A ground-state bootstrap for the XY Kondo necklace

Each cell n ∈ ℤ has two spins ½, with Pauli matrices (Xₙ, Yₙ, Zₙ) and (X′ₙ, Y′ₙ, Z′ₙ), and

H = Σₙ [XₙXₙ₊₁ + YₙYₙ₊₁ − 0.5 (XₙX′ₙ + YₙY′ₙ + ZₙZ′ₙ)].

Without a trial state, bound ⟨XₙX′ₙ⟩ and the energy per cell, e, in every translation-invariant ground state.

Bounds are rounded outwards (lower ones down, upper ones up). Widths and percentages come from the printed bounds.

A ground state is stationary and no local operator A can lower its energy, so ⟨[H, A]⟩ = 0 and ⟨A†[H, A]⟩ ≥ 0. For example,

[H, Xₙ] = 2i(−0.5YₙZ′ₙ + 0.5ZₙY′ₙ − Yₙ₋₁Zₙ − ZₙYₙ₊₁),
[H, Zₙ] = 2i(−0.5XₙY′ₙ + 0.5YₙX′ₙ − Xₙ₋₁Yₙ + Yₙ₋₁Xₙ + XₙYₙ₊₁ − YₙXₙ₊₁),
[H, X′ₙ] = 2i(0.5YₙZ′ₙ − 0.5ZₙY′ₙ),
[H, Z′ₙ] = 2i(0.5XₙY′ₙ − 0.5YₙX′ₙ).

A semidefinite program over locally translation-invariant density matrices on five spins (ordered 1, 1′, 2, …) gives only ⟨XₙX′ₙ⟩ ≥ −1. Each line adds one equation, or the real part of one inequality, rescaled and with its strings translated to the origin. It was picked for its gain and brevity, from up to 12 violated ones tried at that step. Its value at the previous optimum and the program's new bound follow.
- A = Z₁X′₁Y₂: ⟨2X₁X′₁ − Y′₁Y₂ + Y₁Y₂ + Z₁X′₁X₂Z′₂ − Z₁X′₁Z₂X′₂ + 2Z₁X′₁Z₂X₃ − 2X₁Y₂X′₂Y₃ + 2Y₁X₂X′₂Y₃⟩ = 0 (was −2.00), and now ⟨XₙX′ₙ⟩ ≥ −0.950.
- A = 2Y₁ − iX₁Z′₁ + iZ₁X′₁: ⟨2X₁X′₁ + 2Y₁Y′₁ + 2Z₁Z′₁ + 2X′₁X₂ + Y′₁Y₂ − 5X₁X₂ − 2Y₁Y₂ + 2X₁X′₂ + Y₁Y′₂⟩ ≥ 2 (was −11.46), and now ⟨XₙX′ₙ⟩ ≥ −0.914.
- A = 3Y′₁ + iX₁Z′₁: ⟨5X₁X′₁ + 3Y₁Y′₁ + 5Z₁Z′₁ − 2Y₁Y₂⟩ ≥ 3 (was −3.23), and now ⟨XₙX′ₙ⟩ ≥ −0.852.
- A = Z₁Y′₁X₂: ⟨2Y₁Y′₁ − X′₁X₂ + X₁X₂ + Z₁Y′₁Y₂Z′₂ − Z₁Y′₁Z₂Y′₂ + 2Z₁Y′₁Z₂Y₃ + 2X₁Y₂Y′₂X₃ − 2Y₁X₂Y′₂X₃⟩ = 0 (was 2.36), and now ⟨XₙX′ₙ⟩ ≥ −0.797.

Starting afresh from ⟨XₙX′ₙ⟩ ≤ 1:
- A = Z₁X′₁Y₂: ⟨2X₁X′₁ − Y′₁Y₂ + Y₁Y₂ + Z₁X′₁X₂Z′₂ − Z₁X′₁Z₂X′₂ + 2Z₁X′₁Z₂X₃ − 2X₁Y₂X′₂Y₃ + 2Y₁X₂X′₂Y₃⟩ = 0 (was 2.00), and now ⟨XₙX′ₙ⟩ ≤ 0.950.
- A = X′₁: ⟨Y₁Y′₁ + Z₁Z′₁⟩ ≥ 0 (was −0.02), and now ⟨XₙX′ₙ⟩ ≤ 0.947.
- A = X′₁Y₂Z′₂: ⟨X′₁X₂ − X′₁X′₂ + 2X₁X′₁Z₂Z′₂ + Y₁Z′₁Y₂Z′₂ − Z₁Y′₁Y₂Z′₂ + 2X′₁Z₂Z′₂X₃⟩ = 0 (was 0.90), and now ⟨XₙX′ₙ⟩ ≤ 0.945.
- A = X₁Y′₁Z₂: ⟨2Y′₁Y₂ + Z′₁Z₂ − Z₁Z₂ + X₁Y′₁X₂Y′₂ − X₁Y′₁Y₂X′₂ − 2X₁Y′₁X₂Y₃ + 2X₁Y′₁Y₂X₃ + 2Y₁Z₂Y′₂Z₃⟩ = 0 (was 0.29), and now ⟨XₙX′ₙ⟩ ≤ 0.943.

Starting afresh from e ≤ 2.088:
- A = 2Z₁ + iX₁Y′₁ − iY₁X′₁: ⟨2X₁X′₁ + 2Y₁Y′₁ + 2Z₁Z′₁ + 2X′₁X₂ + 2Y′₁Y₂ − 5X₁X₂ − 5Y₁Y₂ + 2X₁X′₂ + 2Y₁Y′₂⟩ ≥ 2 (was −13.03), and now e ≤ 0.667.
- A = 2Y₁ − 2iX₁Z′₁ − iZ₁X′₁: ⟨5X₁X′₁ + 4Y₁Y′₁ + 5Z₁Z′₁ − 8X′₁X₂ − 8Y′₁Y₂ − 20X₁X₂ − 20Y₁Y₂ − 8X₁X′₂ − 8Y₁Y′₂⟩ ≥ 4 (was −38.59), and now e ≤ 0.049.
- A = 2Z′₁ − iX₁Y′₁ + iY₁X′₁: ⟨2X₁X′₁ + 2Y₁Y′₁ + 2Z₁Z′₁ − X₁X₂ − Y₁Y₂⟩ ≥ 2 (was −2.90), and now e ≤ −0.499.

The state may be averaged over complex conjugation and over the Pauli strings that commute with H, which settles many equations. With the remaining ones that fit the window (for single strings A within it), and the inequalities of all A on k adjacent spins, the bounds are as follows. Widths are those of e, relative to the estimate |e| ≈ 1.69107 from the trial state below.

spins | k | equations | ⟨XₙX′ₙ⟩ | e | width / |e| | time
3 | 1 | 0 | −1 to 1 | −2.210 to 0.001 | 131% | 0.07 s
4 | 1 | 0 | −1 to 1 | −2.210 to 0.001 | 131% | 0.09 s
5 | 3 | 12 | −0.413 to 0.938 | −1.775 to −0.951 | 49% | 0.5 s
6 | 3 | 36 | −0.375 to 0.936 | −1.775 to −0.958 | 48% | 3 s

A matrix-product state of bond dimension 32 has ⟨XₙX′ₙ⟩ = 0.6183 and proves e ≤ −1.69107. On six spins:

conditions | ⟨XₙX′ₙ⟩
equations only | −0.934 to 0.940
equations, k = 1 | −0.697 to 0.940
equations, k = 2 | −0.501 to 0.939
equations, k = 3 | −0.375 to 0.936
e ≤ −1.69107 only | −0.170 to 0.933
equations, k = 3, e ≤ −1.69107 | 0.036 to 0.858

On six spins positivity alone gives e ≥ −1.775, and commutators add nothing to these digits. Without a trial state, the best bounds are −0.375 ≤ ⟨XₙX′ₙ⟩ ≤ 0.936 and −1.775 ≤ e ≤ −0.958. They come from the first table's row for six spins. The programs' certificates are not printed.